Slowest relaxation of a stirred mixture of 4 species

N particles react by
2A ⇌ 2C, k = 3 forward, 3 back
2A ⇌ C + D, k = 4 forward, 2 back
A + B ⇌ 2B, k = 2 forward, 2 back
A + C ⇌ A + D, k = 2 forward, 1 back
A + D ⇌ B + D, k = 2 forward, 2 back
B + C ⇌ C + D, k = 6 forward, 3 back
B + D ⇌ 2D, k = 6 forward, 3 back
at rates k·nn′/N, or k·n(n − 1)/N for like reactants. Bound the master equation's least nonzero decay rate Δ, over all compositions, as N → ∞.

All bounds are rounded outwards (lower ones down, upper ones up). The percentage width comes from the printed bounds.

Write dp/dt = −Hp/N. Detailed balance holds at A:B:C:D = 1:1:1:2, so H is similar to a sum of positive terms hᵢⱼ, one for each pair of particles. Two particles: H = [[14,0,−6,−2], [0,6,0,−3], [−6,0,6,0], [−8,−6,0,5]] on AA,BC,CC,CD; H = [[2,−4], [−2,4]] on AB,BB; H = [[2,−1,0,0], [−2,3,−2,0], [0,−2,8,−6], [0,0,−6,6]] on AC,AD,BD,DD. So a pair term has norm at most 18.285.

Upper bounds. The fractions obey a′ = −14a² − 2ab − 2ad + 2b² + 2bd + 6c² + 4cd, b′ = 2ab + 2ad − 2b² − 6bc − 8bd + 3cd + 3d², c′ = 10a² − 2ac + ad − 6c² − 2cd, d′ = 4a² + 2ac − ad + 6bc + 6bd − 5cd − 3d². Near an equilibrium, linear observables are eigenfunctions up to an error of order 1/√N, so each nonzero eigenvalue x of the linearized dynamics is at least Δ. Its matrix is minus the Jacobian. For example, by composition A:B:C:D,
1:1:1:2 has [[34,−6,−20,−4], [−6,24,0,−9], [−20,0,18,1], [−8,−18,2,12]]/5, x(5x³ − 88x² + 428x − 444) = 0, so Δ ≤ 1.417.

Lower bounds. H² sums products of pair terms that coincide (≥ 0), share one particle (T) or are disjoint (R ≥ 0). If T + tR ≥ κH for n particles and some fixed t, averaging over the n-subsets of N particles gives T + tR(n − 3)/(N − 3) ≥ κH(N − 2)/(n − 2). For large N the left side is at most H², so Δ ≥ κ/(n − 2).

Lower bounds on Δ as n grows. Knabe's version uses only the n-particle gap ε and the pair term's norm, and the other columns are κ/(n − 2):
n | largest matrix | gap ε of H ≥ | Knabe (ε − 18.285)/(n − 2) | t = 0 | t = 1 | t = 100 | seconds
3 | 20 | 1.163 | none | fails (≈ −8.4) | fails (≈ −8.4) | fails (≈ −8.4) | 0.02
4 | 35 | 2.887 | none | fails (≈ −4.7) | fails (≈ −3.0) | 1.18 | 0.03
5 | 56 | 4.456 | none | fails (≈ −2.8) | fails (≈ −0.66) | 1.382 | 0.03
7 | 120 | 7.471 | none | fails (≈ −0.98) | 0.673 | 1.401 | 0.07
10 | 286 | 11.84 | none | 0.144 | 1.00 | 1.4081 | 0.5

So 1.4081 ≤ Δ ≤ 1.417, a width of 0.63% of the upper bound. A worst state (uncertified) at n = 10, t = 100 has mean composition 19:19:23:39%, against 20:20:20:40% for the best equilibrium above.